Three pairs in 10 uncorrelated levels, with constant pairing

A grain has 10 twofold levels at ε₁, …, ε₁₀ = 0, 0, 0.4, 1.1, 1.8, 4.7, 5.1, 6.5, 7.8, 9. With b_i† creating a pair in level i and n_i = b_i†b_i = 0 or 1, H = Σ 2ε_i n_i − Σ G_ij b_i†b_j, where G_ij = 0.3 for all i and j. Bound the lowest energy E of 6 electrons that are all paired (120 states).

After allowing for any numerical error, bounds are rounded outwards (lower ones down, upper ones up). Gaps come from the printed numbers.

The best single filling of three levels gives E ≤ 0.8 − 0.9 = −0.1. Second-order perturbation theory lowers that by 0.3²/1.4 + 0.3²/2.2 + 0.3²/2.2 + 0.3²/2.8 + … (21 terms) ≈ 0.339, to −0.439, which the bounds below show to be over E. ⟨H⟩ is linear in the positive matrix P_ij = ⟨b_i†b_j⟩ of trace 3, and a single pair's energies are ≥ −1.06, −0.01, 0.60, 1.95, …, so E ≥ 3·(−1.06) = −3.18. Yang's cap of 3·8/10 = 12/5 on P's eigenvalues gives E ≥ (12/5)·(−1.06) + (3/5)·(−0.01) ≥ −2.55.

Projected BCS gives E ≤ −0.657 and diagonalization gives E ≤ −0.668, a gain of 0.568 on the single filling, and gaps are shares of that. Minimizing ⟨H⟩ under more and more conditions that every state obeys (⪰ 0 marks a Gram matrix) gives lower bounds:
(1) P ⪰ 0, ⟨n_i⟩ ≤ 1 and Σ⟨n_i⟩ = 3 (55 moments, 20 ms): E ≥ −3.035, gap 417%. This optimum has |P(1,2)| = 1.00, above √((1 − ⟨n₁⟩)(1 − ⟨n₂⟩)) = √((1 − 1.00)(1 − 1.00)), which (2) forbids.
(2) Holes, ⟨b_i b_j†⟩ ⪰ 0 (55 moments, 30 ms): E ≥ −0.751, gap 15%.
(3) Positive density matrices for all 45 sets of two levels (100 moments, 0.1 s): E ≥ −0.751, no gain to these digits.
(4) ⟨n_i n_j⟩ ⪰ 0 and Σ_j ⟨n_i n_j⟩ = 3⟨n_i⟩ (100 moments, 0.1 s): E ≥ −0.686, gap 3.2%.
(5) The 20 matrices ⟨m b_i†b_j + (1 − m) b_j b_i†⟩ ⪰ 0, with m = n_k or 1 − n_k and i, j ≠ k (100 moments, 0.2 s): E ≥ −0.686, no gain to these digits.
(6) Both halves of (5) separately, with Σ_(k≠i,j) ⟨n_k b_i†b_j⟩ = 2 P_ij for i ≠ j (460 moments, 0.4 s): E ≥ −0.680, gap 2.1%.
At (5), dropping (2) gives −0.687, (3) gives −0.751 and (4) gives −0.722.

Some of the moments at some of these optima (uncertified), beside the trial states':
optimum | (1) | (2) | (4) | (6) | projected BCS | diagonalization
⟨n₁⟩ | 1.00 | 0.90 | 0.93 | 0.93 | 0.93 | 0.93
⟨n₂⟩ | 1.00 | 0.90 | 0.93 | 0.93 | 0.93 | 0.93
⟨n₃⟩ | 0.70 | 0.81 | 0.87 | 0.87 | 0.88 | 0.87
⟨n₄⟩ | 0.18 | 0.24 | 0.18 | 0.18 | 0.17 | 0.18
⟨n₅⟩ | 0.08 | 0.12 | 0.07 | 0.07 | 0.06 | 0.06
⟨n₆⟩ | 0.01 | 0.01 | 0.01 | 0.01 | 0.01 | 0.01
⟨n₇⟩ | 0.01 | 0.01 | 0.01 | 0.01 | 0.01 | 0.01
⟨n₁₀⟩ | 0.004 | 0.003 | 0.002 | 0.002 | 0.002 | 0.002
P(3,1) | 0.84 | 0.14 | 0.09 | 0.09 | 0.09 | 0.09
P(3,2) | 0.84 | 0.14 | 0.09 | 0.09 | 0.09 | 0.09
P(3,4) | 0.35 | 0.34 | 0.29 | 0.28 | 0.25 | 0.27
P(3,5) | 0.24 | 0.25 | 0.17 | 0.17 | 0.16 | 0.16
P(3,10) | 0.05 | 0.04 | 0.03 | 0.03 | 0.03 | 0.03
P's top eigenvalue | 3.00 | 1.48 | 1.32 | 1.31 | 1.29 | 1.30

So E is −0.680 to −0.668, with the lower bound from step (6), whose own certificate isn't printed. Other sectors are bounded by separate runs of step (6) and of the trial states. With levels 3 and 4 blocked by single electrons (energy 0.4 + 1.1) and two pairs in the rest, the total is 0.748 to 0.749. Breaking that pair changes the energy by 1.416 to 1.429, against 0.7 without interaction. With levels 2 and 4 blocked by single electrons (energy 0 + 1.1) and two pairs in the rest, the total is 1.133 to 1.134. Breaking that pair changes the energy by 1.801 to 1.814, against 1.1 without interaction.